Three lower bounds compared for a well between two plateaus

A particle on the line has H = −d²/dx² + V with V = (1/2) tanh⁴x + 9 tanh³x + 20 tanh²x (ħ²/2m = 1). E₀ is its lowest energy. Bound E₀ by a solvable potential, by a factorization and by Temple's inequality.

Bounds are rounded outwards (lower ones down, upper ones up), and energy variances are rounded up. Gaps, percentages and ratios of misses come from the rounded numbers as printed.

Put t = tanh x ∈ (−1, 1), so that t′ = 1 − t² and V = t⁴/2 + 9t³ + 20t², which tends to 23/2 on the left and 59/2 on the right.

The Rosen–Morse potential V₀ = 12t² + t has levels eₙ = 12 − (3 − n)² − (1/4)/(3 − n)² while 3 − n > √2/2, and a continuum from 11. Since
  V − V₀ + 1/8 = t⁴/2 + 9t³ + 8t² − t + 1/8 = (t − 1/16)²[(t + 1)(t/2 + 137/16) + 275/512] + (1/32)(t + 209/128)² + 3219/524288 ≥ 0
min–max gives E₀ ≥ 107/36 − 1/8 = 205/72.

For real W(x), integrating ‖ψ′ + Wψ‖² by parts gives H = A†A + U, with A = d/dx + W and U = V + W′ − W². As A†A ≥ 0, E₀ ≥ inf U, and a number lies under U if the difference can be written with no negative term. With W = bt³ + at, U = −b²t⁶ + (−2ab − 3b + 1/2)t⁴ + 9t³ + (−a² − a + 3b + 20)t² + a, and inf U is largest near a = 3.42 and b = −0.797. For W = 10t/3 − 2t³/3,
  W′ = 2t⁴ − 16t²/3 + 10/3 and W² = 4t⁶/9 − 40t⁴/9 + 100t²/9
  U = −4t⁶/9 + 125t⁴/18 + 9t³ + 32t²/9 + 10/3
  U − 10/3 = −4t⁶/9 + 125t⁴/18 + 9t³ + 32t²/9 = (729/128)t²(t + 64/81)² + (4/9)t⁴(t + 1)(1 − t) + 103t⁴/128 ≥ 0
so E₀ ≥ 10/3 > 3.3333.

Let E₁ be the bottom of the rest of the spectrum. The Rosen–Morse potential V₀ = 63t²/4 + 7t/2 has levels eₙ = 63/4 − (7/2 − n)² − (49/16)/(7/2 − n)² while 7/2 − n > √7/2, and a continuum from 49/4. Since
  V − V₀ + 3/4 = t⁴/2 + 9t³ + 17t²/4 − 7t/2 + 3/4 = (t + 1)[(289/48)(t − 6/17)² + t²(t/2 + 119/48)] ≥ 0
min–max gives E₁ ≥ 901/100 − 3/4 = 413/50 > 8. If E₁ ≥ ρ, then (H − E₀)(H − ρ) ≥ 0, so a state of mean energy η < ρ and variance σ² gives Temple's bounds η − σ²/(ρ − η) ≤ E₀ ≤ η.

For ψ = (1 + 2t/3)φ with φ = e^(−x) (sech x)^(7/2), (H − 4)ψ = (t⁵/3 + 13t⁴/2 + 35t³/6 − 7t²/4 − 2t − 1/6)φ. Averaging over the normalized φ², (n + 7)⟨tⁿ⁺¹⟩ = n⟨tⁿ⁻¹⟩ − 2⟨tⁿ⟩, so ⟨t⟩ = −2/7, ⟨t²⟩ = 11/56, ⟨t³⟩ = −3/28, ⟨t⁴⟩ = 9/112, ⟨t⁵⟩ = −3/56, ⟨t⁶⟩ = 19/448, ⟨t⁷⟩ = −1/32, ⟨t⁸⟩ = 23/896, ⟨t⁹⟩ = −9/448 and ⟨t¹⁰⟩ = 243/14336. Then
  ‖ψ‖² = ⟨4t²/9 + 4t/3 + 1⟩ = 11/126 − 8/21 + 1 = 89/126
  (ψ, (H − 4)ψ) = ⟨2t⁶/9 + 14t⁵/3 + 187t⁴/18 + 14t³/3 − 37t²/12 − 19t/9 − 1/6⟩ = 19/2016 − 1/4 + 187/224 − 1/2 − 407/672 + 38/63 − 1/6 = −151/2016
  ‖(H − 4)ψ‖² = ⟨t¹⁰/9 + 13t⁹/3 + 1661t⁸/36 + 224t⁷/3 + 179t⁶/18 − 1675t⁵/36 − 359t⁴/16 + 91t³/18 + 55t²/12 + 2t/3 + 1/36⟩ = 27/14336 − 39/448 + 38203/32256 − 7/3 + 3401/8064 + 1675/672 − 3231/1792 − 13/24 + 605/672 − 4/21 + 1/36 = 9431/129024
so η = 4 + (−151/2016)/(89/126) = 5545/1424 and σ² = (9431/129024)/(89/126) − (151/1424)² < 0.0923. Thus E₀ ≥ 5545/1424 − 0.0923/(8 − 5545/1424) > 3.8714.

So 3.8714 ≤ E₀ ≤ 3.8940, a gap of 0.58% of the zero-point energy. Numerically (uncertified) E₀ ≈ 3.88831. On the same scale the lower bounds 2.8472, 3.3333 and 3.8714 miss it by 27%, 14% and 0.43%, and the upper by 0.15%. Here Temple's inequality comes 0.55501/0.01691 ≈ 33 times closer than the factorization.